Which solvable potential comes closest to a potential that changes its power?

In the continuum in three dimensions, H = −∇² + V(r) (ħ = 1, mass ½), with V(r) = 4r²/(1 + r). With n radial nodes, bound the levels (n = 0, ℓ = 0), (n = 0, ℓ = 1), (n = 1, ℓ = 0) and (n = 0, ℓ = 2) by pointwise comparison with solvable potentials. Errors, in brackets, are relative to the kinetic energy.

Bounds are rounded outwards (lower ones down, upper ones up). Errors and the gap come from the printed numbers.

Let U be V plus the centrifugal term. If U − W ≥ c everywhere, min–max puts each level above c plus W's level, and U − W ≤ c puts it below. Each c is proved in interval arithmetic, for rounded parameters. Only some of the forms tried are listed. On each side the last is the best, leaving aside any that barely improves on a simpler one. Errors are measured from the middle of the node count's interval.

For n = 0, ℓ = 0, U = 4r²/(1 + r), and a validated node count gives 3.9680 < E < 3.9681, with a kinetic energy near 1.66.
- The Coulomb form, W = s(s − 1)/r² − b/r, has the level −b²/(2n + 2s)². With s = 1 and b = 2.25: W = −2.25/r and U − W ≥ 4.204, tightest at r ≈ 0.89. Adding −(2.25/2)² ≈ −1.266 gives E ≥ 2.93 (63%).
- The Pöschl–Teller form, W = α²s(s − 1)/sinh²(αr) − α²b(b + 1) sech²(αr), has the level −α²(b − s − 2n)² if b > s + 2n. With α = 0.45, s = 0.98 and b = 6.42: W = −0.003969/sinh²(0.45r) − 9.646371 sech²(0.45r) and U − W ≥ 9.9154, tightest at r ≈ 0.45 and 1.5. Adding −(0.45·5.44)² ≈ −5.9927 gives E ≥ 3.922 (2.8%).
- From below, the search found no gain from moving s away from 1 in the Coulomb form.
- The oscillator form, W = s(s − 1)/r² + b²r², has the level b(4n + 2s + 1). With s = 1 and b = 1.17: W = 1.3689r² and U − W ≤ 0.651, tightest at r ≈ 1.1. Adding 1.17·3 ≈ 3.510 gives E ≤ 4.17 (12%).
- From above, the search found no gain from moving s away from 1 in the oscillator form.
The gap is 15%. This is how far the two best curves lie from U:
r | 0.28 | 0.58 | 1 | 1.6 | 2.2
probability inside r | 2% | 15% | 48% | 87% | 98%
Pöschl–Teller, below | 0.073 | 0.011 | 0.032 | 0.005 | 0.251
oscillator, above | 0.513 | 0.260 | 0.020 | 0.217 | 1.226

For n = 0, ℓ = 1, U = 4r²/(1 + r) + 2/r², and a validated node count gives 6.1691 < E < 6.1692, with a kinetic energy near 2.52.
- Coulomb, with s = 2 and b = 5.91: W = 2/r² − 5.91/r and U − W ≥ 7.479, tightest at r ≈ 1.3. Adding −(5.91/4)² ≈ −2.183 gives E ≥ 5.29 (35%).
- Pöschl–Teller, with α = 0.32, s = 1.93 and b = 11.3: W = 0.18379776/sinh²(0.32r) − 14.232576 sech²(0.32r) and U − W ≥ 15.1319, tightest at r ≈ 0.93 and 2.0. Adding −(0.32·9.37)² ≈ −8.9904 gives E ≥ 6.141 (1.1%).
- Oscillator, with s = 2 and b = 1.05: W = 2/r² + 1.1025r² and U − W ≤ 1.121, tightest at r ≈ 1.5. Adding 1.05·5 ≈ 5.250 gives E ≤ 6.38 (8.4%).
- The trigonometric Rosen–Morse form, W = s(s − 1)α²/sin²(αr) − bα cot(αr), has the level −b²/(2n + 2s)² + α²(n + s)² inside a wall at π/α. With α = 0.73, s = 2.65 and b = 6.41: W = 2.33010525/sin²(0.73r) − 4.6793 cot(0.73r) and U − W ≤ 3.996, tightest at r ≈ 0.92 and 2.0. Adding 1.9345² − (6.41/5.3)² ≈ 2.280 gives E ≤ 6.28 (4.4%).

For n = 1, ℓ = 0, U = 4r²/(1 + r), and a validated node count gives 7.9207 < E < 7.9208, with a kinetic energy near 3.15.
- Pöschl–Teller, with α = 0.33, s = 0.98 and b = 11.2: W = −0.00213444/sinh²(0.33r) − 14.880096 sech²(0.33r) and U − W ≥ 15.1865, tightest at r ≈ 2.4. Adding −(0.33·8.22)² ≈ −7.3582 gives E ≥ 7.828 (2.9%).
- Trigonometric Rosen–Morse, with α = 0.79, s = 1.63 and b = 4.5: W = 0.64088829/sin²(0.79r) − 3.555 cot(0.79r) and U − W ≤ 4.868, tightest at r ≈ 0.49 and 2.5. Adding 2.0777² − (4.5/5.26)² ≈ 3.585 gives E ≤ 8.46 (17%).
- Oscillator, with s = 1 and b = 0.964: W = 0.929296r² and U − W ≤ 1.625, tightest at r ≈ 1.9. Adding 0.964·7 ≈ 6.748 gives E ≤ 8.38 (15%).

For n = 0, ℓ = 2, U = 4r²/(1 + r) + 6/r², and a validated node count gives 8.1721 < E < 8.1722, with a kinetic energy near 3.27.
- Coulomb, with s = 3 and b = 10.4: W = 6/r² − 10.4/r and U − W ≥ 10.396, tightest at r ≈ 1.7. Adding −(10.4/6)² ≈ −3.004 gives E ≥ 7.39 (24%).
- Pöschl–Teller, with α = 0.27, s = 2.89 and b = 14.8: W = 0.39818709/sinh²(0.27r) − 17.046936 sech²(0.27r) and U − W ≥ 18.4928, tightest at r ≈ 1.3 and 2.3. Adding −(0.27·11.91)² ≈ −10.3407 gives E ≥ 8.152 (0.62%).
- Oscillator, with s = 3 and b = 0.96: W = 6/r² + 0.9216r² and U − W ≤ 1.653, tightest at r ≈ 1.9. Adding 0.96·7 ≈ 6.720 gives E ≤ 8.38 (6.4%).
- Trigonometric Rosen–Morse, with α = 0.57, s = 3.88 and b = 10.9: W = 3.63056256/sin²(0.57r) − 6.213 cot(0.57r) and U − W ≤ 5.3145, tightest at r ≈ 1.2 and 2.4. Adding 2.2116² − (10.9/7.76)² ≈ 2.9182 gives E ≤ 8.233 (1.9%).

By these comparisons, the step from (n = 0, ℓ = 1) up to (n = 1, ℓ = 0) is between 1.54 and 2.24, which proves their order.